Bounds on Li₂H₂⁶⁺ (R × 2R rectangle, R = 1.25 bohr) carried over from other molecules

Two electrons move in the continuum around fixed nuclei: Li(1), H(1), Li(2) and H(2) go round a rectangle, whose side Li(1)–H(1) is R and whose side H(1)–Li(2) is 2R, where R = 1.25. In atomic units Ĥ = h₁ + h₂ + 1/r₁₂, with h = −∇²/2 − 3/r_Li(1) − 1/r_H(1) − 3/r_Li(2) − 1/r_H(2). Energies omit the nuclear repulsion, 2·3/1.25 + 2·3/2.5 + 1/2.795 + 9/2.795 ≈ 10.778. The point group is C2h, with Li(1) at (1.40, 0, 0), H(1) at (0.84, 1.12, 0), Li(2) at (−1.40, 0, 0) and H(2) at (−0.84, −1.12, 0). How well do certified results for other charges and sizes bound the energy E of its lowest singlet and triplet, with no new integral?

Bounds are rounded outwards (lower ones down, upper ones up), with L/κ and its weighted sum rounded down and the cost of missing charge up. Percentages come from the printed numbers.

Let another molecule have the certified lower bound L, and fit on some of these centres when enlarged κ times. Scaling gives κT − ΣZ/r + 1/r₁₂ ≥ L/κ with its charges Z, where T is the kinetic energy. Averaging over equivalent placings shares those charges out. From a library of solved molecules of comparable charge and size, a linear program picks some, with weights w that use no more repulsion than Ĥ has (Σw ≤ 1), and leave a share t = 1 − Σwκ ≥ 0 of T. If charges totalling z are missing once w is rounded down, they and tT are bounded like a hydrogenic atom, which costs z²/t for singlets and 5z²/(8t) for triplets. Then E is at least Σ wL/κ less that cost. Each row names a molecule, its charges and the centres that it is put on, and κ is the first two centres' distance here over that in the molecule (rounded up if irrational). The linear program is run with molecules of up to two, three and then four centres, and a run is left out if it closes under a tenth of the remaining gap to the direct upper bound below.

singlets of diatomics | L | κ | Z at Li(1) | Z at H(1) | L/κ | w
Be₂⁶⁺ (4, 4) on Li(1), Li(2) | −18.805 | 2.795085/2.5 ≈ 1.11804 | 4 | 0 | −16.820 | 0.5
Be₂⁶⁺ (4, 4) on Li(1), H(2) | −18.805 | 2.5/2.5 = 1 | 2 | 2 | −18.805 | 0.322
C₂¹⁰⁺ (6, 6) on Li(1), H(1) | −44.857 | 1.25/1.25 = 1 | 3 | 3 | −44.857 | 0.118
weighted sum |  | 0.99902 | 2.998 | 0.998 | −19.7584 | 0.94

With z = 2·0.002 + 2·0.002 and t = 0.00098, E ≥ −19.7584 − 0.0654 = −19.8238.

singlets of up to four centres | L | κ | Z at Li(1) | Z at H(1) | L/κ | w
Li₂⁴⁺ (3, 3) on Li(1), H(1) | −10.670 | 1.25/3 = 5/12 | 1.5 | 1.5 | −25.608 | 0.177
Be₂⁶⁺ (4, 4) on Li(1), Li(2) | −18.805 | 2.795085/2.5 ≈ 1.11804 | 4 | 0 | −16.820 | 0.278
B₂⁸⁺ (5, 5) on Li(1), Li(2) | −29.508 | 2.795085/2 ≈ 1.39755 | 5 | 0 | −21.115 | 0.177
He₄⁶⁺ (2, 2, 2, 2) on Li(1), H(1), Li(2), H(2) | −10.688 | 1.25/1.25 = 1 | 2 | 2 | −10.688 | 0.367
weighted sum |  | 0.99893147 | 2.9965 | 0.9995 | −16.8685 | 0.999

With z = 2·0.0035 + 2·0.0005 and t = 0.00106853, E ≥ −16.8685 − 0.0599 = −16.9284. From above, the library's best singlet trial function for this shape, that of He₂H₂⁴⁺ (2, 1, 2, 1) on Li(1), H(1), Li(2), H(2), with κ = 5/6, has T ≤ 3.851, 1/r₁₂ ≤ 0.324 and Σ1/r ≥ 2.241 at Li(1)/Li(2) and 1.090 at H(1)/H(2), so E ≤ 3.851/(5/6)² + (0.324 − 6·2.241 − 2·1.090)/(5/6) ≤ −12.816.

triplets of diatomics | L | κ | Z at Li(1) | Z at H(1) | L/κ | w
BeLi⁵⁺ (4, 3) on Li(1), H(1) | −15.518 | 1.25/2 = 0.625 | 2 | 1.5 | −24.829 | 0.222
Be₂⁶⁺ (4, 4) on Li(1), Li(2) | −18.805 | 2.795085/2.5 ≈ 1.11804 | 4 | 0 | −16.820 | 0.332
Be₂⁶⁺ (4, 4) on Li(1), H(2) | −18.805 | 2.5/2.5 = 1 | 2 | 2 | −18.805 | 0.332
B₂⁸⁺ (5, 5) on Li(1), Li(2) | −29.508 | 2.795085/2 ≈ 1.39755 | 5 | 0 | −21.115 | 0.111
weighted sum |  | 0.99706733 | 2.991 | 0.997 | −19.6834 | 0.997

With z = 2·0.009 + 2·0.003 and t = 0.00293267, E ≥ −19.6834 − 0.1228 = −19.8062.

triplets of up to four centres | L | κ | Z at Li(1) | Z at H(1) | L/κ | w
BeLi⁵⁺ (4, 3) on Li(1), H(1) | −14.909 | 1.25/2.5 = 0.5 | 2 | 1.5 | −29.818 | 0.151
Be₂⁶⁺ (4, 4) on Li(1), Li(2) | −18.805 | 2.795085/2.5 ≈ 1.11804 | 4 | 0 | −16.820 | 0.386
B₂⁸⁺ (5, 5) on Li(1), Li(2) | −29.508 | 2.795085/2 ≈ 1.39755 | 5 | 0 | −21.115 | 0.075
He₄⁶⁺ (2, 2, 2, 2) on Li(1), H(1), Li(2), H(2) | −10.651 | 1.25/1.25 = 1 | 2 | 2 | −10.651 | 0.386
weighted sum |  | 0.99787969 | 2.993 | 0.9985 | −16.6900 | 0.998

With z = 2·0.007 + 2·0.0015 and t = 0.00212031, E ≥ −16.6900 − 0.0852 = −16.7752. From above, the library's best triplet trial function for this shape, that of He₂H₂⁴⁺ (2, 1, 2, 1) on Li(1), H(1), Li(2), H(2), with κ = 5/6, has T ≤ 3.909, 1/r₁₂ ≤ 0.317 and Σ1/r ≥ 2.253 at Li(1)/Li(2) and 1.088 at H(1)/H(2), so E ≤ 3.909/(5/6)² + (0.317 − 6·2.253 − 2·1.088)/(5/6) ≤ −12.823.

Solving this system directly shows the losses. In brackets is each bound's distance from the direct upper bound, relative to the ionization energy (the ion's ground energy, from a separate trial function, less this level's upper bound: −6.816 + 13.231 = 6.415 for ¹Ag, −6.816 + 13.230 = 6.414 for ³Bu):

spin | direct enclosure | direct, without electron repulsion | carried lower bounds | carried upper bound
singlet | [−13.2317948, −13.2317824] | −13.636 (6.3%) | −19.8238 (103%), −16.9284 (58%) | −12.816 (6.5%)
triplet | [−13.2308244, −13.2307969] | −13.603 (5.8%) | −19.8062 (103%), −16.7752 (55%) | −12.823 (6.4%)